Which occupied and virtual blocks of T1 and T2 matter: 6 electrons in 6 orbitals of the molecule CC(F)=BO with its C2–B bond stretched to 2.40 Å

The molecule C₂H₄BFO (SMILES CC(F)=BO, with its heavy atoms numbered from the left), with its C2–B bond stretched from 1.40 to 2.40 Å. Bond lengths in Å: B–O 1.30. We keep 6 electrons in 6 localized RHF/6-31G orbitals, and freeze the other 32. Filled in the mean field: 1 = σ(B–O), 2 = p(O), 3 = σ(C2–B). Empty: 4 = p(B), 5 = p′(B), 6 = σ*(B–O).

H = Σ h_pq E_pq + ½ Σ (pq|rs)(E_pq E_rs − δ_qr E_ps), where E_pq = a_p†a_q + b_p†b_q, and a and b annihilate up and down electrons. Our bounds are for this finite model, defined by these rounded integrals, with h_pq = h_qp, (pq|rs) = (qp|rs) = (rs|pq) and all others zero. Repulsion integrals under 6 were replaced by their mean field. All energies are in millihartree.
h11 = −4015, h22 = −3109, h33 = −2092, h44 = −2137, h55 = −2228, h66 = −2235, h12 = −1, h13 = −93, h14 = 44, h16 = 318, h23 = −1, h25 = 216, h34 = 9, h36 = −126, h46 = −30, h56 = 3
(11|11) = 884, (11|22) = 673, (11|33) = 318, (11|44) = 426, (11|55) = 459, (11|66) = 650, (22|22) = 697, (22|33) = 264, (22|44) = 350, (22|55) = 403, (22|66) = 517, (33|33) = 471, (33|44) = 398, (33|55) = 404, (33|66) = 368, (44|44) = 448, (44|55) = 414, (44|66) = 427, (55|55) = 474, (55|66) = 452, (66|66) = 558
(12|12) = 88, (14|14) = 16, (15|15) = 17, (16|16) = 137, (23|23) = 6, (24|24) = 6, (25|25) = 76, (26|26) = 25, (34|34) = 56, (35|35) = 62, (36|36) = 33, (45|45) = 22, (46|46) = 33, (56|56) = 34
(11|14) = −13, (11|16) = −149, (11|25) = −86, (11|36) = 54, (11|46) = 30, (22|14) = −16, (22|16) = −137, (22|25) = −133, (22|36) = 44, (22|46) = 20, (33|16) = 46, (33|25) = 49, (33|34) = −9, (33|36) = −48, (33|46) = −7, (44|13) = 9, (44|14) = 9, (44|16) = 28, (44|25) = 23, (44|34) = 15, (44|46) = 12, (55|13) = 10, (55|16) = 19, (55|25) = 24, (55|46) = 7, (66|14) = −6, (66|16) = −56, (66|25) = −30, (66|36) = 23, (66|46) = 13
(12|15) = −9, (12|26) = −20, (12|35) = 21, (12|45) = 7, (12|56) = 37, (13|16) = 15, (13|25) = 9, (13|36) = 8, (14|16) = 14, (14|25) = 9, (14|34) = 14, (14|46) = 12, (15|23) = 6, (15|26) = 18, (15|35) = 14, (15|56) = 10, (16|25) = 77, (16|36) = −14, (16|46) = −10, (23|26) = 6, (23|35) = 17, (23|56) = 7, (25|36) = −12, (26|35) = 10, (34|46) = 21, (35|45) = 6, (35|56) = 23

We want the energy E of the lowest singlet to within 1, using only some blocks of the three-index conditions. A block takes each factor from one class of the mean field's orbitals: occupied (o), {1,2,3}; virtual (v), {4,5,6}. The variational 2-RDM (two-electron reduced density matrix) lower bound, or bootstrap, is a semidefinite program. Its unknowns are the one- and two-body moments (expectation values), and it minimizes ⟨H⟩ under conditions that the true state meets. The moments that it finds, the minimizer, need not be those of any state. They can be taken real, and averaged over spin rotations. We start with the sum rules ⟨N⟩ = 6, ⟨E_pq N⟩ = 6⟨E_pq⟩ and ⟨S²⟩ = 0, and with ⟨O†O⟩ ≥ 0 for every O that removes two electrons (the P condition), adds two (Q) or moves one (G). At each step we try further conditions, shortlist them, and from that list keep the cheapest that meets the target, or else the cheapest that gains at least three quarters as much as the best. A new block can be a matrix of its own, or share one with other blocks, which adds the entries between them. If it joins the last matrix that we kept, we count only the rise in cost.

For orbital 1, say, α1 = a1†a1, β1 = b1†b1, α1′ = 1 − α1, n1 = E11, m1 = 2 − n1, S1 is its spin, and z1 and d1 project on zero and double occupation. A configuration lists the number of electrons in each orbital. The upper bound comes from a truncated configuration-interaction (CI) trial state, here multireference CISD (up to two electrons moved from 222000 or 220200), at −11580.60. Its main configurations, with their weights rounded down, are 222000 97.2%, 220200 0.70%, 220020 0.63%, 112011 0.40%, 202020 0.34%, 212010 0.20%. We build several such states with the help of full CI, which is affordable here, and pick one with a small error. Full CI also guides the search, by showing how much is left to gain. Numbers are computed in floating point unless they are called proved. Proved bounds are rounded outwards. Unproved energies and gains can be off by 1 in their last digit, as we round them so that they add up. Working uses the printed numbers, an expectation value given without working uses the unrounded moments, and a 0 may be a small number rounded.

Step 1. P, Q and G give −11585.08, which leaves a gap of 4.48. We show a few of the moments, rounded, in units of 10⁻⁴. We mostly pick ones that differ a lot from the trial state's, or that a test below depends on.
moment | meaning | trial state | minimizer
m1n6 | holes in σ(B–O) times electrons in σ*(B–O) | 125 | 179
m2m3 | holes in p(O) times holes in σ(C2–B) | 15 | 242
m2n4 | holes in p(O) times electrons in p(B) | 5 | 180
m2n6 | holes in p(O) times electrons in σ*(B–O) | 58 | 123
n5n6 | electrons in p′(B) times electrons in σ*(B–O) | 52 | 122
E61² | a pair from σ(B–O) to σ*(B–O) | −887 | −1036
E51E62 | electrons from σ(B–O) to p′(B) and from p(O) to σ*(B–O) | 306 | 118
Against the trial state, the minimizer changes the terms of H that move no electrons by +7.2. Among the others, it saves most on moving two electrons from σ(B–O) and p(O) to p′(B) and σ*(B–O) (−2.6), then a pair from σ(B–O) to σ*(B–O) (−2.0), then a pair from p(O) to p′(B) (−1.8).
With K = n4 + n5 + n6 electrons excited, ⟨K(K − 1)⟩/⟨K⟩ would be 1 for double excitations alone. It is 0.98 in the trial state and 2.04 in the minimizer, whose excitations come in larger bunches.

To find the numbered tests, we scan thousands of simple three-index inequalities at the minimizer, and pick a few that it breaks, favouring short ones with a large estimated gain.

Erdahl's T1 condition is ⟨O†O + OO†⟩ ≥ 0 for any sum O of products of three annihilators. The three-body terms cancel.
(1) This tests a diagonal element of T1 on σ(B–O), p(O) and σ*(B–O), with u = a1a2a6, writing (u,v) for ⟨u†v + vu†⟩.
(u,u) = ⟨α1α2α6 + α1′α2′α6′⟩ = ⟨α6 + α1′α2′ − α1′α6 − α2′α6⟩ = 67 + 8 − 55 − 31 = −11, which is impossible. The trial state gives 5.4.

T2 is like T1, but for products of a creator followed by two annihilators.
(2) This tests the amplitude for moving a pair from p′(B) to σ*(B–O) with the T2 operators u = a5†a1a6, v = b5†b1a6 and w = b6†a1b5.
(u,u) = ⟨α1α5′α6 + α1′α5α6′⟩ = ⟨α6 + α1′α5 − α1′α6 − α5α6⟩ = 67 + 15 − 55 − 25 = 2
(v,v) = ⟨β1β5′α6 + β1′β5α6′⟩ = ⟨α6 + β1′β5 − β1′α6 − β5α6⟩ = 67 + 15 − 34 − 36 = 12
(w,w) = ⟨α1β5β6′ + α1′β5′β6⟩ = ⟨β5 − α1′β5 + α1′β6 − β5β6⟩ = 152 − 27 + 34 − 25 = 134
(u,v) = ⟨a1†b5†b1a5⟩ = −12
(u,w) = ⟨a6†b6†b5a5⟩ = 28
(v,w) = 0
For O = 4u + 2v − w, (O,O) = 16(2) + 4(12) + 134 + 16(−12) − 8(28) − 4(0) = −202, which is impossible. The trial state gives 135.

A condition's cost is its number of Lagrange multipliers: one for an equation or inequality, and r(r + 1)/2 for each spin block with r rows, which makes 2034 for P, Q and G. Its least eigenvalue is that of its matrix at the current minimizer, in the moments' units, with a row for each distinct product of operators. Its gain is the rise in the bound when we add it and solve again.
condition | cost | least eigenvalue | gain
T1 on ooo | 37 | 9762 | 0.00
T1 on oov | 423 | −13 | 0.54
T1 on ovv | 423 | −21 | 0.89
T1 on vvv | 37 | 9758 | 0.00
T2 on o†oo | 423 | −4.1 | 0.02
T2 on o†ov | 1863 | −14 | 0.25
T2 on o†vv | 423 | 9746 | 0.00
T2 on v†oo | 423 | 9755 | 0.00
T2 on v†ov | 1863 | −15 | 0.86
T2 on v†vv | 423 | −7.7 | 0.02
We keep T1 on ovv, and the gap falls to 3.59.

Step 2.
moment | meaning | trial state | minimizer
m2m3 | holes in p(O) times holes in σ(C2–B) | 15 | 215
m2n4 | holes in p(O) times electrons in p(B) | 5 | 168
m2n5 | holes in p(O) times electrons in p′(B) | 215 | 343
m3n4 | holes in σ(C2–B) times electrons in p(B) | 293 | 405
E52² | a pair from p(O) to p′(B) | −1175 | −1426
⟨K(K − 1)⟩/⟨K⟩ is 1.95, against 0.98 in the trial state.

(3) This tests the amplitude for moving a pair from σ(C2–B) to p′(B) with the T2 operators u = b3†a2a5, v = b3†a3a6 and w = b5†a2a3.
(u,u) = ⟨α2β3′α5 + α2′β3α5′⟩ = ⟨α2′ − α2′β3′ − α2′α5 + β3′α5⟩ = 109 − 55 − 103 + 105 = 56
(v,v) = ⟨α3β3′α6 + α3′β3α6′⟩ = ⟨α3′ − α3′β3′ − α3′α6 + β3′α6⟩ = 171 − 158 − 44 + 36 = 5
(w,w) = ⟨α2α3β5′ + α2′α3′β5⟩ = ⟨1 − α2′ − α3′ − β5 + α2′α3′ + α2′β5 + α3′β5⟩ = 10000 − 109 − 171 − 162 + 52 + 69 + 105 = 9784
(u,v) = ⟨a3†a6†a5a2⟩ = −8
(u,w) = ⟨−a5†b5†b3a3⟩ = 843
(v,w) = ⟨a6†b5†b3a2⟩ = −163
For O = 11u − 4v − w, (O,O) = 121(56) + 16(5) + 9784 − 88(−8) − 22(843) + 8(−163) = −2506, which is impossible. The trial state gives 591.

(4) This tests the amplitude for moving a pair from σ(C2–B) to p′(B) with the T1 operators u = a3b3a4, v = a1b1a4 and w = a4a5b5.
(u,u) = ⟨α3β3α4 + α3′β3′α4′⟩ = ⟨α4 + α3′β3′ − α3′α4 − β3′α4⟩ = 103 + 158 − 102 − 101 = 58
(v,v) = ⟨α1β1α4 + α1′β1′α4′⟩ = ⟨α4 + α1′β1′ − α1′α4 − β1′α4⟩ = 103 + 28 − 28 − 26 = 77
(w,w) = ⟨α4α5β5 + α4′α5′β5′⟩ = ⟨1 − α4 − α5 − β5 + α4α5 + α4β5 + α5β5⟩ = 10000 − 103 − 162 − 162 + 40 + 40 + 127 = 9780
(u,v) = ⟨a3†b3†b1a1⟩ = 23
(u,w) = ⟨a5†b5†b3a3⟩ = −843
(v,w) = ⟨a5†b5†b1a1⟩ = −16
For O = 12u − 3v + w, (O,O) = 144(58) + 9(77) + 9780 − 72(23) + 24(−843) − 6(−16) = −2967, which is impossible. The trial state gives 644.

From here on we list a block on its own only if its least eigenvalue is negative, and among the six lowest for single blocks. We try only a few shared matrices: up to five that add a block to the last matrix that we kept and, from step 3, up to two that pair new blocks of the other type, T1 or T2. Where there are more to choose from, we compare their least eigenvalues, and favour low ones. We solve with 12 conditions, and list 7.
condition | cost | least eigenvalue | gain
T1 on oov | 423 | −5.8 | 0.03
T2 on o†ov | 1863 | −4.7 | 0.07
T2 on v†ov | 1863 | −4.8 | 0.16
T2 on v†vv | 423 | −3.3 | 0.01
T1 on ovv and ooo in one matrix | 262 | −31 | 0.48
T1 on ovv and oov in one matrix | 1233 | −19 | 0.60
T1 on ovv and vvv in one matrix | 262 | −7.8 | 0.24
The last addition has cut the gain of T1 on oov from 0.54 to 0.03. We keep T1 on ovv and ooo in one matrix, and the gap falls to 3.11.

Step 3.
moment | meaning | trial state | minimizer
m2m3 | holes in p(O) times holes in σ(C2–B) | 15 | 136
m2n5 | holes in p(O) times electrons in p′(B) | 215 | 306
m3n6 | holes in σ(C2–B) times electrons in σ*(B–O) | 28 | 154
E61² | a pair from σ(B–O) to σ*(B–O) | −887 | −995
E63m3 | an electron from σ(C2–B) to σ*(B–O), times holes in σ(C2–B) | −2 | −32
⟨K(K − 1)⟩/⟨K⟩ is 1.65, against 0.98 in the trial state.

(5) This tests the amplitude for moving an electron from σ(C2–B) to σ*(B–O) with the T2 operators u = b1†a1a3, v = b3†a3a6 and w = b6†a3a6.
(u,u) = ⟨α1β1′α3 + α1′β1α3′⟩ = ⟨β1′ − α1′β1′ + α1′α3′ − β1′α3′⟩ = 51 − 27 + 27 − 27 = 24
(v,v) = ⟨α3β3′α6 + α3′β3α6′⟩ = ⟨α3′ − α3′β3′ − α3′α6 + β3′α6⟩ = 174 − 159 − 42 + 35 = 8
(w,w) = ⟨α3α6β6′ + α3′α6′β6⟩ = ⟨α6 − α3′α6 + α3′β6 − α6β6⟩ = 67 − 42 + 35 − 38 = 22
(u,v) = ⟨a6†b1†b3a1⟩ = −2
(u,w) = ⟨a1†b6†b1a6⟩ = 20
(v,w) = ⟨b6†b3α3′ − b6†b3α6⟩ = −16 − 2 = −18
For O = u − v − w, (O,O) = 24 + 8 + 22 − 2(−2) − 2(20) + 2(−18) = −18, which is impossible. The trial state gives 9.8.

(6) This tests the amplitude for moving an electron from σ(C2–B) to σ*(B–O) with the T1 operators u = a2a5b6, v = a2a3b5 and w = b2a3a5.
(u,u) = ⟨α2α5β6 + α2′α5′β6′⟩ = ⟨α2′ − α2′α5 − α2′β6 + α5β6⟩ = 102 − 94 − 28 + 28 = 8
(v,v) = ⟨α2α3β5 + α2′α3′β5′⟩ = ⟨β5 + α2′α3′ − α2′β5 − α3′β5⟩ = 161 + 32 − 59 − 90 = 44
(w,w) = ⟨β2α3α5 + β2′α3′α5′⟩ = ⟨α5 + β2′α3′ − β2′α5 − α3′α5⟩ = 161 + 36 − 59 − 94 = 44
(u,v) = ⟨a5†b6†b5a3⟩ = −18
(u,w) = ⟨a2†b6†b2a3⟩ = 1
(v,w) = ⟨−a2†b5†b2a5⟩ = −35
For O = 4u + 3v + 2w, (O,O) = 16(8) + 9(44) + 4(44) + 24(−18) + 16(1) + 12(−35) = −136, which is impossible. The trial state gives 111.

We solve with 12 conditions, and list 8.
condition | cost | least eigenvalue | gain
T1 on oov | 423 | −6.0 | 0.03
T2 on o†ov | 1863 | −3.6 | 0.04
T2 on v†ov | 1863 | −4.2 | 0.11
T2 on v†vv | 423 | −3.6 | 0.00
T1 on ovv, ooo and oov in one matrix | 1458 | −18 | 0.80
T1 on ovv, ooo and vvv in one matrix | 327 | −8.7 | 0.29
T2 on o†ov and v†ov in one matrix | 7371 | −19 | 0.74
T2 on o†oo and o†ov in one matrix | 3987 | −15 | 0.42
We keep T1 on ovv, ooo and oov in one matrix, and the gap falls to 2.31.

Step 4. The unit is now 10⁻⁵.
moment | meaning | trial state | minimizer
d5 | p′(B) doubly occupied | 991 | 1200
m2m3 | holes in p(O) times holes in σ(C2–B) | 153 | 1234
m3n6 | holes in σ(C2–B) times electrons in σ*(B–O) | 279 | 1425
S1·S5 | spin correlation of σ(B–O) and p′(B) | 79 | 116
E51E62 | electrons from σ(B–O) to p′(B) and from p(O) to σ*(B–O) | 3058 | 2278
Against the trial state, the minimizer changes the terms of H that move no electrons by +4.66. Among the others, it saves most on moving two electrons from σ(B–O) and p(O) to p′(B) and σ*(B–O) (−1.16), then a pair from σ(B–O) to σ*(B–O) (−1.07), then a pair from p(O) to p′(B) (−0.96).
⟨K(K − 1)⟩/⟨K⟩ is 1.62, against 0.98 in the trial state.

(7) This tests the spins and occupations of σ(B–O), p(O) and σ*(B–O) with the T2 operators u = b1†a1a2, v = b5†a2a5 and w = b6†a2a6.
(u,u) = ⟨α1β1′α2 + α1′β1α2′⟩ = ⟨β1′ − α1′β1′ + α1′α2′ − β1′α2′⟩ = 497 − 253 + 74 − 186 = 132
(v,v) = ⟨α2α5β5′ + α2′α5′β5⟩ = ⟨α5 − α2′α5 + α2′β5 − α5β5⟩ = 1532 − 881 + 560 − 1200 = 11
(w,w) = ⟨α2α6β6′ + α2′α6′β6⟩ = ⟨α6 − α2′α6 + α2′β6 − α6β6⟩ = 647 − 210 + 234 − 353 = 318
(u,v) = ⟨a1†b5†b1a5⟩ = −78
(u,w) = ⟨a1†b6†b1a6⟩ = 203
(v,w) = ⟨−a5†b6†b5a6⟩ = −64
For O = 2u + 2v − w, (O,O) = 4(132) + 4(11) + 318 + 8(−78) − 4(203) − 4(−64) = −290, which is impossible. The trial state gives 87.

We solve with 10 conditions, and list 6.
condition | cost | least eigenvalue | gain
T2 on o†ov | 1863 | −9.7 | 0.00
T2 on v†ov | 1863 | −29 | 0.08
T2 on v†vv | 423 | −14 | 0.00
T1 on ovv, ooo, oov and vvv in one matrix | 552 | −217 | 0.52
T2 on o†oo and o†vv in one matrix | 1656 | −148 | 0.12
T2 on o†vv and v†ov in one matrix | 3987 | −92 | 0.15
We keep T1 on ovv, ooo, oov and vvv in one matrix, and the gap falls to 1.79.

Step 5.
moment | meaning | trial state | minimizer
d5 | p′(B) doubly occupied | 991 | 1142
z3 | σ(C2–B) empty | 1386 | 1488
m1m3 | holes in σ(B–O) times holes in σ(C2–B) | 41 | 429
m2m3 | holes in p(O) times holes in σ(C2–B) | 153 | 625
E61² | a pair from σ(B–O) to σ*(B–O) | −8868 | −9533
⟨K(K − 1)⟩/⟨K⟩ is 1.27, against 0.98 in the trial state.

(8) This tests the spins and occupations of σ(B–O), p(O) and p′(B) with the T2 operators u = b5†a2a5, v = b1†a1a2 and w = b3†a2a3.
(u,u) = ⟨α2α5β5′ + α2′α5′β5⟩ = ⟨α5 − α2′α5 + α2′β5 − α5β5⟩ = 1520 − 840 + 495 − 1142 = 33
(v,v) = ⟨α1β1′α2 + α1′β1α2′⟩ = ⟨β1′ − α1′β1′ + α1′α2′ − β1′α2′⟩ = 483 − 251 + 80 − 171 = 141
(w,w) = ⟨α2α3β3′ + α2′α3′β3⟩ = ⟨β3′ + α2′α3′ − α2′β3′ − α3′β3′⟩ = 1586 + 155 − 157 − 1488 = 96
(u,v) = ⟨a1†b5†b1a5⟩ = −70
(u,w) = ⟨−a3†b5†b3a5⟩ = −42
(v,w) = ⟨a1†b3†b1a3⟩ = −3
For O = 2u + v + w, (O,O) = 4(33) + 141 + 96 + 4(−70) + 4(−42) + 2(−3) = −85, which is impossible. The trial state gives 68.

We solve with 8 conditions, and list 4.
condition | cost | least eigenvalue | gain
T2 on o†ov | 1863 | −18 | 0.03
T2 on v†ov | 1863 | −5.5 | 0.00
T2 on o†ov and v†oo in one matrix | 3987 | −31 | 0.09
T2 on o†ov and v†ov in one matrix | 7371 | −28 | 0.07
We keep T2 on o†ov and v†oo in one matrix, and the gap falls to 1.70.

Step 6. The unit is now 10⁻⁴.
moment | meaning | trial state | minimizer
m2 | holes in p(O) | 148 | 179
m2m3 | holes in p(O) times holes in σ(C2–B) | 15 | 58
m3n6 | holes in σ(C2–B) times electrons in σ*(B–O) | 28 | 74
E61 | an electron from σ(B–O) to σ*(B–O) | 22 | −14
E52² | a pair from p(O) to p′(B) | −1175 | −1301
⟨K(K − 1)⟩/⟨K⟩ is 1.24, against 0.98 in the trial state.

We solve with 8 conditions, and list 5.
condition | cost | least eigenvalue | gain
T2 on v†ov | 1863 | −0.02 | 0.00
T2 on o†ov, v†oo and o†oo in one matrix | 2934 | −2.6 | 0.09
T2 on o†ov, v†oo and o†vv in one matrix | 2934 | −1.1 | 0.04
T2 on o†ov, v†oo and v†ov in one matrix | 7209 | −1.8 | 0.12
T2 on o†ov, v†oo and v†vv in one matrix | 2934 | −2.5 | 0.10
We keep T2 on o†ov, v†oo and v†vv in one matrix, and the gap falls to 1.60.

Step 7.
moment | meaning | trial state | minimizer
m2 | holes in p(O) | 148 | 176
n5 | electrons in p′(B) | 273 | 306
m3n6 | holes in σ(C2–B) times electrons in σ*(B–O) | 28 | 70
E61 | an electron from σ(B–O) to σ*(B–O) | 22 | −4
E52² | a pair from p(O) to p′(B) | −1175 | −1303
Against the trial state, the minimizer changes the terms of H that move no electrons by +3.95. Among the others, it saves most on moving a pair from p(O) to p′(B) (−0.97), then an electron from σ(B–O) to σ*(B–O) (−0.85), then an electron from p(O) to p′(B) (−0.83).
⟨K(K − 1)⟩/⟨K⟩ is 1.20, against 0.98 in the trial state.

We solve with 6 conditions, and list 3.
condition | cost | least eigenvalue | gain
T2 on o†ov, v†oo, v†vv and o†oo in one matrix | 3744 | −2.3 | 0.16
T2 on o†ov, v†oo, v†vv and o†vv in one matrix | 3744 | −2.1 | 0.06
T2 on o†ov, v†oo, v†vv and v†ov in one matrix | 8910 | −2.3 | 0.21
We keep T2 on o†ov, v†oo, v†vv and o†oo in one matrix, and the gap falls to 1.44.

We stop here, at our limit of seven steps.

T2′ extends T2 by letting each of its two squares add its own single annihilators, on any of the same orbitals, to O.
These seven additions cost 13360, and fall short of the target. Leaving out each matrix in turn would lose 0.14 and 0.35. For comparison, P, Q and G would leave 1.79 with all of T1 at a cost of 2695, or 0.91 with all of T2′ at a cost of 30201.

For the conditions that we kept, the Lagrange multipliers write H as a constant plus terms with nonnegative expectation values (a sum-of-squares certificate, too long to print). Rounding them and the trial state, checking in exact arithmetic and rounding the result outwards proves −11582.04 ≤ E ≤ −11580.60.
Evaluating the certificate in the trial state shows where the remaining gap is, rounded so as to add up: 0.02 in P, 0.26 in Q, 0.77 in G, 0.15 in T1 on ovv, ooo, oov and vvv in one matrix and 0.24 in T2 on o†ov, v†oo, v†vv and o†oo in one matrix. Full CI gives −11581.45, so 0.85 of the gap is the trial state's own error.